Partition function of an Ising spin glass on a wheel of 12 spokes

Spins σ = ±1 on sites a to m have H = −ΣJσσ′ over 24 bonds.
J = 1: ad, ae, aj, ak, cd
J = −1: ac, af, bm, ef, gh, ij, kl, lm
J = 2: ab, ag, ah, al, am, bc, fg, jk
J = −2: ai, de, hi
Bound ln Z at kT = 3.

Bounds are rounded outwards (lower ones down, upper ones up), and the gaps between them come from the printed numbers.

As a trial state, keep only the tree ag, ai, aj, al, am, bc, cd, de, ef, fg, hi, jk. Correlations multiply along it, with t₁ = tanh(1/3) = 0.3215 and t₂ = tanh(2/3) = 0.5828, so the other bonds' J⟨σσ⟩ are: ab via gfedc, 2t₁²t₂⁴; ac via gfed, −t₁²t₂³; ad via gfe, t₁t₂³; ae via gf, −t₁t₂²; af via g, −t₂²; ah via i, 2t₂²; ak via j, t₁t₂; bm via cdefga, −t₁²t₂⁵; gh via ai, −t₂³; ij via a, t₁t₂; kl via ja, −t₁t₂²; lm via a, −t₂². Gibbs–Bogoliubov adds (2t₁t₂ − 2t₁t₂² − t₂³ + t₁t₂³ − t₁²t₂³ + 2t₁²t₂⁴ − t₁²t₂⁵)/T to 13 ln 2 + 9 ln cosh(2/3) + 3 ln cosh(1/3), so ln Z ≥ 11.048. Retuning the tree's correlations gives 11.312, with ag moving most, to 0.22.

If a random tree contains each bond with probability ρ, then H is the mean of tree models with couplings J/ρ, and convexity bounds ln Z from above. With the two trees
ab, ac, ah, ai, ak, cd, de, ef, fg, ij, kl, lm
ad, ae, af, ag, aj, al, am, bc, bm, gh, hi, jk
equally likely, ln Z ≤ 13 ln 2 + (11/2) ln cosh(4/3) + (13/2) ln cosh(2/3) ≤ 14.251. Weighting all spanning trees by Π|J| makes ρ = |J| times the effective resistance: it runs from about 0.36 on af to about 0.70 on jk. The unrounded values give 14.055.

Any n sites can hold Σρ ≤ n − 1, and within that limit the best ρ evens out |J|/ρ. Taking the densest part each time, and then contracting it, gives the bonds among a, f, g, h, i, with Σ|J| = 12 for four tree bonds; then the rest, with Σ|J| = 23 for eight tree bonds. So ln Z ≤ 13 ln 2 + 4 ln cosh(1) + 8 ln cosh(23/24) ≤ 13.966, whatever the signs.

Splitting Z by the relative signs of some spins merges them into one, which feels the sum of their fields. Each line bounds one branch's ln Z with its own best ρ, after any constant ΣJσσ′/T among the merged spins.
a = g: field 2b − c + d + e + f + h − 2i + j + k + 2l + 2m; 2/3 + 12 ln 2 + 8 ln cosh(11/12) + 2 ln cosh(5/6) + ln cosh(2/3) ≤ 12.793
a = −g: field 2b − c + d + e − 3f + 3h − 2i + j + k + 2l + 2m; −2/3 + 12 ln 2 + 2 ln cosh(7/6) + ln cosh(1) + 8 ln cosh(23/24) ≤ 12.437
a = g = m: field b − c + d + e + f + h − 2i + j + k + l; 4/3 + 11 ln 2 + 4 ln cosh(5/6) + 4 ln cosh(3/4) + 2 ln cosh(2/3) ≤ 11.659
a = g = −m: field 3b − c + d + e + f + h − 2i + j + k + 3l; 11 ln 2 + 3 ln cosh(1) + 4 ln cosh(11/12) + 2 ln cosh(5/6) + ln cosh(2/3) ≤ 11.248
a = −g = m: field b − c + d + e − 3f + 3h − 2i + j + k + l; 11 ln 2 + 2 ln cosh(7/6) + ln cosh(1) + 6 ln cosh(5/6) + ln cosh(2/3) ≤ 11.278
a = −g = −m: field 3b − c + d + e − 3f + 3h − 2i + j + k + 3l; −4/3 + 11 ln 2 + 2 ln cosh(7/6) + 8 ln cosh(1) ≤ 10.894
The table sums Z over these branches and those of further splits, giving each its own retuned tree for the lower bound. The spins are picked greedily for the upper bound, in an untimed search. Gaps are relative to ln Z − 13 ln 2, which by enumeration is 2.661.
spins merged | ln Z ≥ | ln Z ≤ | gap | time
ag | 11.406 | 13.324 | 72% | 0.1 s
agm | 11.503 | 12.693 | 45% | 0.2 s
agmc | 11.539 | 12.286 | 28% | 0.4 s
agmcl | 11.571 | 12.030 | 17% | 0.6 s
agmcle | 11.630 | 11.777 | 5.5% | 1 s
agmclei | 11.658 | 11.693 | 1.3% | 0.5 s
agmcleij | 11.671 | 11.672 | 0.038% | 0.3 s

Of twelve rings of 3 bonds, abc, abm, acd, ade, afg, agh, akl and alm are frustrated; of twelve rings of 4 bonds, adef, aefg, aghi and ajkl are frustrated. Enumeration gives the levels −21 (×10), −19 (×36), −17 (×72), −15 (×102), … and ln Z = 11.672. Bethe's choice ρ = 1 gives 12.002, which the bounds already show to be too high. At other temperatures, without branching, ln Z is bounded as follows.
T | tree ≥ | exact | reweighted ≤
12 | 9.15 | 9.20 | 9.37
6 | 9.59 | 9.74 | 10.38
3/2 | 16.90 | 17.33 | 24.28
3/4 | 30.23 | 30.56 | 47.37